Zero-point energy of CdH₂ with the exact kinetic energy

In CdH₂, let ρ₁ and ρ₂ be the vectors from the central Cd to the two H atoms, in units of 1.68 Å, and θ the angle between them. Put uᵢ = 1/|ρᵢ|, zᵢ = 1 − uᵢ and d = cos θ + 1. With the commonest isotopes and the centre of mass removed, in cm⁻¹,

H = −5.926(∇₁² + ∇₂²) − (0.229∇₁ + 0.229∇₂)² + V₁ + V₂ + 5.926(u₁² + u₂²)(1420d − 320d²) + W,
Vᵢ = 135000zᵢ² − 44000zᵢ³ + 30000zᵢ⁶,
W = 5100z₁z₂.

The potential was fitted to B3LYP/def2-TZVPP gradients near equilibrium, except for the sixth powers, which were added to keep each Vᵢ above most of its quadratic term. The rounded numbers define H. Bound the lowest of its levels E₀ ≤ E₁ ≤ … with zero angular momentum and no exchange symmetry imposed. All claims are about this model, not about experiment.

Bounds, including any figure marked "at least", are rounded outwards (lower ones down, upper ones up), and the coefficients of inequalities in the safe direction. Gaps and percentages come from the printed bounds.

Three steps lead to a solvable operator below H. The term with the sum of gradients is the central Cd atom's kinetic energy, which is nonnegative and is dropped. By Sturm's theorem Vᵢ ≥ 111000zᵢ². And completing squares, 5100z₁z₂ ≥ −2550(z₁² + z₂²).

At zero angular momentum ψ depends only on the lengths ρᵢ and on c = cos θ, and on ρ₁ρ₂ψ each −∇ᵢ² acts as −∂²/∂ρᵢ² + uᵢ²L², with L² = −∂_c(1 − c²)∂_c. What is left therefore separates, since both bonds see the same angular operator L² + 1420d − 320d². Its lowest levels λ are at least 52.56 and 156.76, as found in Legendre polynomials with the potential among high degrees replaced by its minimum.

Each bond is then a Kratzer problem k(−∂²/∂ρ² + λu²) + Dz², with levels D(1 − g/n²) for g = D/k and n = v + ½ + √(g + λ + ¼), v = 0, 1, …. For Cd–H, k = 5.926 and D = 111000 − 2550 = 108450, so g ≈ 18300.7 and the lowest has n − √g ≈ 0.695047 and an energy of at least 1105.86. Adding the two bonds' energies at the same λ, for quanta (v₁, v₂, angular), gives E₀ ≥ 2211.72 from (0, 0, 0), E₁ ≥ 3419.28 from (0, 0, 1), E₂ ≥ 3773.35 from (0, 1, 0) and E₃ ≥ 3773.35 from (1, 0, 0) (100 ms).

That bound on E₀ is 195.4 under the best upper bound below, or 8.1% of E₀. In the best trial state below (uncertified), the central atom's kinetic energy accounts for 13.0 of it, the lowered stretching curves for 156.1 and the cross terms for 17.5; the other 8.8 is gained by relaxing the state.

Now take ρ₁^150.6 exp(−150ρ₁) ρ₂^150.6 exp(−150ρ₂) (1 − cos θ)^52 times a polynomial in ρ₁, ρ₂ and cos θ. All integrals are rational multiples of its norm (3.4 s). The Ritz energy ε is an upper bound, and with E₁ ≥ 3419.28 and the variance σ², Temple's lower bound is ε − σ²/(3419.28 − ε), provided that the denominator is positive.

degree | functions | ε | σ² | Temple's bound | gap/E₀
0 | 1 | 2407.6 | 1613 | 2405.9 | 0.071%
2 | 10 | 2407.25 | 836.5 | 2406.41 | 0.035%
4 | 35 | 2407.0961 | 2.336 | 2407.0937 | 0.00010%
6 | 84 | 2407.09581 | 0.02900 | 2407.09577 | 1.7×10⁻⁶%
8 | 165 | 2407.09580 | 0.0001993 | 2407.09579 | 4.2×10⁻⁷%

So 2407.09579 ≤ E₀ ≤ 2407.09580 for CdH₂. The harmonic frequencies of this H are 1805.7, 1787.5, 637.2 and 637.2, and half their sum, 2433.8, is too high by at least 26. The best state has ⟨zᵢ⟩ = 0.0104 and ⟨d⟩ = 0.019, uncertified.

Gaps and ratios use the printed bounds unless stated. Intermediate decimals and uncertified values are each rounded from full precision, but the half sum and the gain from relaxing use the printed ones. The final lower bound is the row of degree 8.